How much frustration a ferromagnet on a six-coordinated tetragonal net survives, J = (−1, J₂, −1)

Spins 1/2 sit on an infinite six-coordinated tetragonal net. Its 3D cell has eight sites (A1 to A8), and A3(0,0,1) is A3 shifted by (0,0,1) cells. Each cell's 24 bonds form three symmetry classes:
class 1, J₁ = −1: A1–A3, A1–A3(0,0,1), A2–A5, A2–A5(0,0,1), A4–A6, A4–A6(0,0,−1), A7–A8, A7–A8(0,0,−1) (making chains)
class 2, J₂ > 0: A1–A1(0,0,1), A2–A2(0,0,1), A3–A3(0,0,1), A4–A4(0,0,1), A5–A5(0,0,1), A6–A6(0,0,1), A7–A7(0,0,1), A8–A8(0,0,1) (making chains)
class 3, J₃ = −1: A1–A2, A1–A6(1,0,−2), A2–A8(1,0,1), A3–A4, A3–A5(0,1,−1), A4–A7(0,1,2), A5–A7, A6–A8 (making chains)
H = Σ J Sᵢ·Sⱼ counts each bond once, with ħ = 1. Bound J₂*, the largest J₂ at which the fully polarized state is a ground state.

Bounds, including the single magnon's threshold, are rounded outwards (lower ones down, upper ones up), and a tiny safety margin can shift even round values. Gaps and percentages come from the printed bounds, but the figure after “at least” is the exact difference, rounded down.

Let p₁, p₂, p₃ average the singlet projector Π = 1/4 − S·S by class. A cell's energy exceeds the polarized state's by 8p₁ − 8J₂p₂ + 8p₃. Three spins obey aΠ₁₂ + bΠ₂₃ ≥ Π₁₃/(1/a + 1/b) for a, b > 0, like conductances in series. The path A1–A3(0,0,1)–A1(0,0,1) spans a class-2 bond. Sharing each ferromagnetic coupling among that path's symmetry copies gives 1/2 to each of its two class-1 bonds. So J₂* ≥ 1/(2 × 2) = 1/4.

To test a magnon, tilt the spins by small angles proportional to u = 0, 0, 3, 2, −2, 0, 0, 0 on A1, A2, A3, A4, A5, A6, A7, A8, changing sign with each step along the third axis. A bond's Π is then proportional to (Δu)², and by class Σ(Δu)² is 4 × 2² + 2 × 3² = 34, 2 × 4² + 6² = 68 and 2 × 1² + 2 × 2² = 10. So J₂* ≤ (34 + 10)/68 = 11/17 < 0.648.

Each of these optimized states lies below the polarized one for J₂ over its entry, by interval arithmetic.
state | J₂* ≤
one magnon, with Bloch phases (125°, −125°, −110°) per cell | 0.325
24 unentangled spins, repeated by (1,0,1) (0,1,2) (0,0,3), with p₂ = 0.38 | 0.334
two 12-site clusters, repeated by (1,0,1) (0,1,2) (0,0,3), with p₂ = 0.39 | 0.317
two 12-site clusters joined by four 4-site and two 3-site gates, repeated by (1,0,1) (0,1,2) (0,0,3), with p₂ = 0.40 | 0.314
A search for compact bound states of two, three or four magnons found none that beats one magnon.

Spread the coefficients of 8p₁ − 8J₂p₂ + 8p₃ over a cluster to make an operator W, perhaps with added terms whose weights cancel over equivalent places. If W ≥ 0, then summing its symmetry copies shows that no state lies below the polarized one, so J₂* ≥ J₂. Here are six of 50 clusters tried with tuned weights, each the best trade-off of bound and simplicity in its size range, except V, picked as a weaker contrast:
I, a class-3 bond with four of its ten neighbours: A1, A2, A1(0,0,1), A2(0,0,−1), A5, A3(0,0,1)
II, a class-2 bond with five of its nine neighbours and two further sites: A1, A1(0,0,1), A3(0,0,1), A3, A3(0,0,2), A1(0,0,−1), A1(0,0,2), A4, A5(0,1,1)
III, a class-1 bond with six of its eight neighbours and two further sites: A1, A3, A1(0,0,−1), A3(0,0,1), A1(0,0,1), A3(0,0,−1), A4, A6(1,0,−2), A1(0,0,−2), A3(0,0,2)
IV, a triangle with six of its ten neighbours and three further sites: A1, A3, A1(0,0,−1), A3(0,0,1), A3(0,0,−1), A1(0,0,1), A1(0,0,−2), A2(0,0,−2), A6(1,0,−1), A8(1,0,−1), A2(0,0,−1), A6(1,0,−2)
V, a class-2 bond with its nine neighbours and two further sites: A1, A1(0,0,1), A3(0,0,1), A3, A3(0,0,2), A1(0,0,−1), A1(0,0,2), A2, A6(1,0,−1), A2(0,0,1), A6(1,0,−2), A8(1,0,1), A8(1,0,−1)
VI, a triangle with six of its ten neighbours and five further sites: A1, A3, A1(0,0,−1), A3(0,0,1), A3(0,0,−1), A1(0,0,1), A1(0,0,−2), A2(0,0,−2), A6(1,0,−1), A8(1,0,−1), A2(0,0,−1), A6(1,0,−2), A5(0,0,−1), A4(1,0,−1)
The table has the best J₂ at which a search by Newton's method certified each, to 0.001, with the number of free weights in brackets.
cluster | sites | equal weights | tuned weights | added pair terms | added four-site terms | gap relative to 0.314 | seconds
I | 6 | 0.249 | 0.249 (1) | none free | none free | 21% | 0.2
II | 9 | 0.223 | 0.249 (4) | 0.249 (6) | 0.249 (24) | 21% | 2
III | 10 | 0.225 | 0.249 (5) | 0.249 (9) | 0.249 (57) | 21% | 8
IV | 12 | 0.203 | 0.271 (7) | 0.275 (17) | not run | 12% | 4
V | 13 | 0.138 | 0.249 (7) | 0.278 (20) | not run | 11% | 9
VI | 14 | 0.249 | 0.274 (9) | 0.276 (26) | not run | 12% | 32

At J₂ = 0.27, number the sites of IV from 1 to 12 and share out these weights evenly:
Π, class 1, total 8: 3.4 over 1–2, 2–3; 2.9 over 1–4, 3–5; 1.7 over 4–6, 5–7
Π, class 2, total −2.16: −0.6 over 1–3; −0.9 over 1–6, 3–7; −0.76 over 2–4, 2–5; 0.1 over 8–11, 9–12
Π, class 3, total 8: 2.2 over 1–12, 3–11; 2.7 over 6–9, 7–8; 3.1 over 8–10, 9–10
Interval Cholesky factorization proves W ≥ 0.0036 outside the polarized multiplet, where it vanishes, so J₂* ≥ 0.27. The table's 0.271 comes from a separate certificate at that J₂, with the weights tuned to seven decimals.

The best lower bound is the table's entry for V with added pair terms, whose certificate isn't printed. So 0.278 ≤ J₂* ≤ 0.314. Cluster V closes 44% of the distance from 0.25 to 0.314. The softest single magnon found would put the threshold at 0.325, which the state of two 12-site clusters joined by four 4-site and two 3-site gates proves too high by at least 0.010.